Model of an ion on its first red and second blue sidebands: fifth level of a sector

A doublet (σz = ±1, σ₊ = σ₋† = |↑⟩⟨↓|) couples to an untruncated oscillator a. In units of a's quantum,
H = a†a + σz + 0.6(aσ₊ + a†σ₋) + 0.3(a†²σ₊ + a²σ₋).
Enclose the fifth-lowest eigenvalue E among the states that H connects to |0,↓⟩ (no quanta).

Bounds are rounded outwards (lower ones down, upper ones up). Gaps come from the printed numbers.

aσ₊ annihilates |0,↓⟩, and a†²σ₊ and a†σ₋ alternately generate |0,↓⟩, |2,↑⟩, |3,↓⟩, |5,↑⟩, |6,↓⟩, …. In this chain d(n) = ⟨n|H|n⟩ and β(n) = ⟨n−1|H|n⟩², counting sites from 0.
|3j,↓⟩: d(2j) = 3j − 1, β(2j) = 0.36(3j).
|3j+2,↑⟩: d(2j+1) = (3j+2) + 1 = 3j + 3, β(2j+1) = 0.09(3j+2)(3j+1).
Thus d = −1, 3, 2, 6, 5, 9, 8, 12, … and β = 0, 0.18, 1.08, 1.8, 2.16, 5.04, 3.24, 9.9, ….

For any weight q > 0, a link can lower the energy by at most qψ(n)² + (β/q)ψ(n−1)², by a completed square. So H ≥ diag R, with R(n) = d(n) − q(n) − β(n+1)/q(n+1) and q(0) = 0. For the tail, q(2j) = 0.2(3j) and q(2j+1) = 0.4(3j+2) give
R(2j) = 3j − 1 − 0.2(3j) − 0.225(3j+1) = 1.725j − 1.225,
R(2j+1) = 3j + 3 − 0.4(3j+2) − 1.8 = 1.8j + 0.4.
Beyond site 12, R(n) ≥ R(14) = 10.85 ≥ x = 5.524, so there the pivots of H − x, eliminated inwards by p(n) = d(n) − x − β(n+1)/p(n+1), are at least q(n). From q(13) = 8, rounding down:
p(12): 11.476 − 34.2/8 → 7.201
p(11): 12.476 − 6.48/7.201 → 11.576
p(10): 8.476 − 24.48/11.576 → 6.361
p(9): 9.476 − 5.4/6.361 → 8.627
p(8): 5.476 − 16.38/8.627 → 3.577
p(7): 6.476 − 4.32/3.577 → 5.268
p(6): 2.476 − 9.9/5.268 → 0.596
p(5): 3.476 − 3.24/0.596 → −1.961
p(4): −0.524 + 5.04/1.961 → 2.046
p(3): 0.476 − 2.16/2.046 → −0.58
p(2): −3.524 + 1.8/0.58 → −0.421
p(1): −2.524 + 1.08/0.421 → 0.041
p(0): −6.524 − 0.18/0.041 → −10.915
With four negative pivots, Sylvester's law of inertia allows at most four levels below x, so E ≥ 5.524.

Cutting the chain after site 12 can only raise each level (Ritz). At x = 5.526, rounding up:
p(12): 11.474 → 11.474
p(11): 12.474 − 6.48/11.474 → 11.91
p(10): 8.474 − 24.48/11.91 → 6.419
p(9): 9.474 − 5.4/6.419 → 8.633
p(8): 5.474 − 16.38/8.633 → 3.577
p(7): 6.474 − 4.32/3.577 → 5.267
p(6): 2.474 − 9.9/5.267 → 0.595
p(5): 3.474 − 3.24/0.595 → −1.971
p(4): −0.526 + 5.04/1.971 → 2.032
p(3): 0.474 − 2.16/2.032 → −0.588
p(2): −3.526 + 1.8/0.588 → −0.464
p(1): −2.526 + 1.08/0.464 → −0.198
p(0): −6.526 + 0.18/0.198 → −5.616
Five are negative, so E < 5.526.

Likewise, with more digits and enough sites to converge, for levels 1 to 6:
level | uncoupled | lower | upper
1 | −1 | −1.0492 | −1.0491
2 | 2 | 1.0502 | 1.0503
3 | 3 | 3.1582 | 3.1583
4 | 5 | 3.7061 | 3.7062
5 | 6 | 5.5247 | 5.5248
6 | 8 | 6.9777 | 6.9778
Levels 3 and 4 stay at least 0.547 apart.

Levels 4 to 6 have the mean spacing D ≈ 1.64. Each row is a separate certificate, whose pivots keep more digits than the worked ones.
last site kept | lower (pivots) | upper (chain cut there) | gap/D | time
4 | 3.95 (tail) | 7.30 | 2.0 | 4 ms
5 | 3.95 (tail) | 6.90 | 1.8 | 4 ms
7 | 5.39 | 5.74 | 0.21 | 4 ms
10 | 5.5209 | 5.5276 | 0.0041 | 4 ms
12 | 5.52472 | 5.52484 | 7.3e-5 | 5 ms
15 | 5.524788913 | 5.524788969 | 3.4e-8 | 5 ms
(tail): set by the least R further out.

The uncertified eigenvector's largest weights are 52.7% on |9,↓⟩, 18.8% on |11,↑⟩ and 8.5% on |5,↑⟩, with ⟨a†a⟩ ≈ 9.00 and ⟨σz⟩ ≈ −0.304.